A two-dimensional donor in a half disc with a harmonic potential and a Robin wall: local-energy bounds

In effective atomic units, H = −½∇² − 1/r + 2r² acts in the 2D continuum region r < 1.5, 0 < φ < π, with ∂ψ/∂r = −2ψ at r = 1.5 and ψ = 0 on the flat part of the boundary. Bound E, the lowest level with the angular factor sin φ, from both sides. Levels are counted within that sector.

Bounds are rounded outwards (lower ones down, upper ones up). Gaps come from the printed numbers.

The angular factor is an eigenfunction of the angular Laplacian with eigenvalue −1. Put r = 1.5x and write the radial function as r f(x). On 0 < x < 1,
  Hf = [−4x f″ − 12f′ − (12 − 81x³)f]/(18x).
The boundary condition is f′(1) = −4f(1). If f > 0 inside, E lies between the extremes of the local energy e = Hf/f (Barta). For e to stay finite, f needs f′(0) = −f(0) (the cusp).

For f = a₀ + a₁x + a₂x² that means a₀ + a₁ = 0 and 4a₀ + 5a₁ + 6a₂ = 0, so f = 6 − 6x + x². Then e = (40 − 12x + 486x² − 486x³ + 81x⁴)/(108 − 108x + 18x²), which is least at x = 0 and greatest at x = 1, so 10/27 ≤ E ≤ 109/18.

Degree 4 allows:
  f = 13 − 13x − 12x² + 19x³ − 6x⁴,
  f′ = −13 − 24x + 57x² − 24x³,
  f″ = −24 + 114x − 72x²,
  18x·Hf = 540x − 996x² + 1401x³ − 981x⁴ − 972x⁵ + 1539x⁶ − 486x⁷,
  e = (180 − 332x + 467x² − 327x³ − 324x⁴ + 513x⁵ − 162x⁶)/(78 − 78x − 72x² + 114x³ − 36x⁴).
Expand both polynomials in x^j(1 − x)^(6 − j):
j | numerator | denominator | ratio
0 | 180 | 78 | 2.31
1 | 748 | 390 | 1.92
2 | 1507 | 708 | 2.13
3 | 1821 | 606 | 3.00
4 | 877 | 264 | 3.32
5 | 172 | 60 | 2.87
6 | 15 | 6 | 2.50
The denominators are positive, so f has no other zero and e is a weighted mean of the ratios. Rows 1 and 4, rounded outwards, prove 1.91 ≤ E ≤ 3.33. Subdivision sharpens that to 2.13 ≤ E ≤ 2.96, with e least near x = 0.18.

Degree 8 does better:
  f = 76 − 76x − 83x² + 73x³ + 117x⁴ − 134x⁵ + 7x⁶ + 37x⁷ − 12x⁸,
  f′ = −76 − 166x + 219x² + 468x³ − 670x⁴ + 42x⁵ + 259x⁶ − 96x⁷,
  f″ = −166 + 438x + 1404x² − 2680x³ + 210x⁴ + 1554x⁵ − 672x⁶,
  18x·Hf = 3568x − 3384x² − 5952x³ + 11200x⁴ − 6459x⁵ − 3495x⁶ + 12873x⁷ − 10710x⁸ + 567x⁹ + 2997x¹⁰ − 972x¹¹,
  e = (3568 − 3384x − 5952x² + 11200x³ − 6459x⁴ − 3495x⁵ + 12873x⁶ − 10710x⁷ + 567x⁸ + 2997x⁹ − 972x¹⁰)/(1368 − 1368x − 1494x² + 1314x³ + 2106x⁴ − 2412x⁵ + 126x⁶ + 666x⁷ − 216x⁸).
Expand both polynomials in x^j(1 − x)^(10 − j):
j | numerator | denominator | ratio
0 | 3568 | 1368 | 2.6082
1 | 32296 | 12312 | 2.6231
2 | 124152 | 47754 | 2.5998
3 | 269920 | 104274 | 2.5886
4 | 370309 | 141840 | 2.6108
5 | 332391 | 126522 | 2.6271
6 | 196769 | 75978 | 2.5898
7 | 79244 | 30744 | 2.5775
8 | 21120 | 8082 | 2.6132
9 | 3272 | 1260 | 2.5968
10 | 233 | 90 | 2.5889
Rows 7 and 5, rounded outwards, prove 2.5775 ≤ E ≤ 2.6272. Subdivision sharpens that to 2.5888 ≤ E ≤ 2.6123, with e least at x = 1.

The next level in the sector is Δ ≈ 5.32 higher. Polynomials fitted to flatten e about a numerical solution's energy, checked exactly, give:
degree | lower | upper | gap/Δ | seconds
4 | 2.44 | 2.78 | 0.064 | 0.007
6 | 2.580 | 2.622 | 0.0079 | 0.01
8 | 2.6007 | 2.6036 | 5.5e-4 | 0.01
10 | 2.60210 | 2.60222 | 2.3e-5 | 0.02
13 | 2.60216496 | 2.60216511 | 2.8e-8 | 0.03

At E ≈ 2.602 the eigenfunction's series begins 1 − x − 1.09x² + 0.998x³ + 1.25x⁴ − 1.02x⁵, and f/76 begins 1 − x − 1.09x² + 0.961x³ + 1.54x⁴ − 1.76x⁵. The printed f of degree 8 has ⟨r⟩ ≈ 0.8419, against 0.8423 for the eigenfunction (both uncertified). Its bounds are 0.0044 Δ apart, while its mean energy is only 4.0e-7 Δ above E (from unrounded values).

The sector's lowest level of H + g/r is concave in g, with slope ⟨1/r⟩. Local-energy bounds put it above 2.7421 at g = 0.1, above 2.4606 at g = −0.1 and below 2.6022 at g = 0. The two chords give 1.399 ≤ ⟨1/r⟩ ≤ 1.416.